The 6gδ level of LiH³⁺ at R = 6 bohr

An electron in ℝ³ has H = −½Δ − 3/r_A − 1/r_B in atomic units, with A and B fixed 6 apart. In ξ = (r_A+r_B)/6 and η = (r_B−r_A)/6, 6gδ has axial angular momentum m = 2, one node in ξ and 2 nodes in η. We enclose the 6gδ eigenvalue E.

Bounds are rounded outwards (lower ones down, upper ones up). Gaps and percentages come from the printed numbers, unless stated otherwise.

At R = 0 the level is the 6g state of charge 4, at −2/9. 4dδ, 5fδ and 6gδ never cross, so at large R they end at −9/32 (n = 4 on A), −9/50 (n = 5 on A) and −1/8 (n = 6 on A), 6gδ with parabolic numbers n₁ = 1, n₂ = 2.

With E = −(1/18)p², 2r_Ar_B(H−E) splits into
X = −∂(ξ²−1)∂ + 4/(ξ²−1) + p²(ξ²−1) − 24ξ on ξ > 1 and Y = −∂(1−η²)∂ + 4/(1−η²) + p²(1−η²) − 12η on |η| < 1.
Let α be X's second eigenvalue, and β Y's third. Both grow with p, and they cancel at the p of 6gδ. So any p and λ with α ≥ λ ≥ −β prove E ≥ −(1/18)p², and the reverse inequalities prove the reverse.

For a lower bound take p = 2.01 and λ = −22.75, and put ν = 24/2p = 400/67 and x = 4.02(ξ−1). Expand in Laguerre functions, f = x e^(−x/2) Σ cₖLₖ⁽²⁾(x), whose squared norms go as the binomials C(k+2,2). X is the diagonal 8.04(k+3/2) − ν(ν−1) − 24, plus D†D with D = x d/dx + x/2 − 333/67, minus 8.04/(x+8.04). D†D is a sum of squares that link neighbouring k. The last term is −1 plus more squares, since f²x/(x+8.04) is the minimum of (f−d)² + xd²/8.04 over a second series d with coefficients dₖ. Dropping the squares that reach k ≥ 4 can only lower X + 22.75. It leaves a diagonal tail ≥ 12.2 and this form, exact in the proof and rounded here:
−19.86c₀² − 35.47c₁² − 22.70c₂² + 42.57c₃² + (3.970c₀ + 3c₁)² + 3(2.970c₁ + 4c₂)² + 6(1.970c₂ + 5c₃)² + (c₀ − d₀)² + 3(c₁ − d₁)² + 6(c₂ − d₂)² + 10(c₃ − d₃)² + 0.3731(d₀ − d₁)² + 1.493(d₁ − d₂)² + 3.731(d₂ − d₃)².
Gaussian elimination, here and below on the exact form, gives the pivots 1.37 (d₀), −3.83 (c₀), 4.78 (d₁), 37.0 (c₁), 10.7 (d₂), 18.0 (c₂), 12.3 (d₃), 7.23 (c₃). Each negative one counts an eigenvalue under λ, and with one negative pivot, α ≥ −22.75.

On series Σ (2l+1)uₗPₗ⁽²⁾(η) of associated Legendre functions, Y − 22.75 has the form Σ C(l+2,4)[(2l+1)(l²+l−34.75)uₗ² + 12(l+3)(uₗ−uₗ₊₁)² + 4.0401(l+3)(l+4)(uₗ−uₗ₊₂)²/(2l+3)]. Dropping the squares that reach l ≥ 8 leaves a tail ≥ 37.25 and this symmetric 6×6 band matrix:
l | diagonal | to l+1 | to l+2 | pivot
2 | −66.44 | −60 | −17.31 | −66.4
3 | −282.0 | −360 | −94.27 | −228
4 | −45.42 | −1260 | −308.5 | 480
5 | 3669 | −3360 | −783.2 | 1104
6 | 17826 | −7560 | – | 2563
7 | 48506 | – | – | 5320
With 2 negative pivots, β ≥ 22.75 and E ≥ −(1/18)(2.01)² ≥ −0.2245.

For an upper bound keep every square, but set the coefficients with k ≥ 4 or l ≥ 8 to zero, which can only raise α and β. At p = 2, λ = −22.9 and ν = 6, X + 22.9 gives
−20.1c₀² − 36.3c₁² − 24.6c₂² + 39c₃² + (4c₀ + 3c₁)² + 3(3c₁ + 4c₂)² + 6(2c₂ + 5c₃)² + 10c₃² + (c₀ − d₀)² + 3(c₁ − d₁)² + 6(c₂ − d₂)² + 10(c₃ − d₃)² + 0.375(d₀ − d₁)² + 1.5(d₁ − d₂)² + 3.75(d₂ − d₃)² + 7.5d₃²,
with pivots 1.38 (d₀), −3.83 (c₀), 4.79 (d₁), 37.2 (c₁), 10.7 (d₂), 16.4 (c₂), 19.8 (d₃), −11.1 (c₃), so α < −22.9. Y − 22.9 gives Σ C(l+2,4)[(2l+1)(l²+l−34.9)uₗ² + 12(l+3)(uₗ−uₗ₊₁)² + 4(l+3)(l+4)(uₗ−uₗ₊₂)²/(2l+3)]:
l | diagonal | to l+1 | to l+2 | pivot
2 | −67.36 | −60 | −17.14 | −67.4
3 | −288.2 | −360 | −93.33 | −235
4 | −68.90 | −1260 | −305.5 | 442
5 | 3602 | −3360 | −775.4 | 785
6 | 19366 | −7560 | – | −2643
7 | 66596 | – | – | 117146
With 3 negative pivots, β < 22.9 and E < −0.2222.

Keeping N Laguerre and L Legendre terms, and tuning p, gives these bounds on E. The spreads are the distances between the two bounds on α, and on β, at the true p.
N | L | α spread | β spread | lower | upper | gap/(−E) | time
0 | 0 | – | – | −0.484 | none | – | 6 ms
3 | 4 | 1 | 4 | −0.251 | −0.212 | 17% | 10 ms
4 | 6 | 0.05 | 0.07 | −0.22412 | −0.22327 | 0.38% | 10 ms
5 | 8 | 3×10⁻⁷ | 0.0001 | −0.22350302 | −0.22350227 | 0.00034% | 10 ms
5 | 10 | 3×10⁻⁷ | 4×10⁻⁸ | −0.2235022876 | −0.2235022854 | 9.8×10⁻⁷% | 9 ms
The first row, with no squares, solves 10p + 12/p − 144/p² = 17. With long cuts but one whole group of squares omitted, the bound is −0.342 without 12(1−η) (53% too low), −0.295 without D†D (32% too low), −0.245 without p²(1−η²) (9.6% too low) and −0.2263 without the differences of the dₖ (1.3% too low).

Uncertified, the eigenfunctions of X and Y for 6gδ have ⟨ξ⟩ = 2.566, ⟨ξ²⟩ = 8.097, ⟨η⟩ = −0.054 and ⟨η²⟩ = 0.371. So ⟨1/r_A⟩ = (1/3)(2.566 − 0.054)/(8.097 − 0.371) = 0.108, ⟨1/r_B⟩ = (1/3)(2.566 + 0.054)/(8.097 − 0.371) = 0.113. Their unrounded values give ⟨−½Δ⟩ = 0.215 and, by the virial theorem, dE/dR = 0.0015.

Stretching LiH³⁺ in 6gδ, cuts that reach a gap of 0.01% before rounding give:
R | p | N | L | E
3 | 1.0 | 5 | 6 | [−0.22399, −0.22398]
6 | 2.0 | 5 | 8 | [−0.22351, −0.22350]
10 | 3.3 | 5 | 9 | [−0.21190, −0.21189]
15 | 4.7 | 5 | 10 | [−0.19230, −0.19227]
25 | 7.2 | 5 | 13 | [−0.16679, −0.16677]
50 | 13 | 4 | 19 | [−0.14577, −0.14576]
At R = 3 the level is below both its limits, so neither −2/9 nor −1/8 bounds it from below.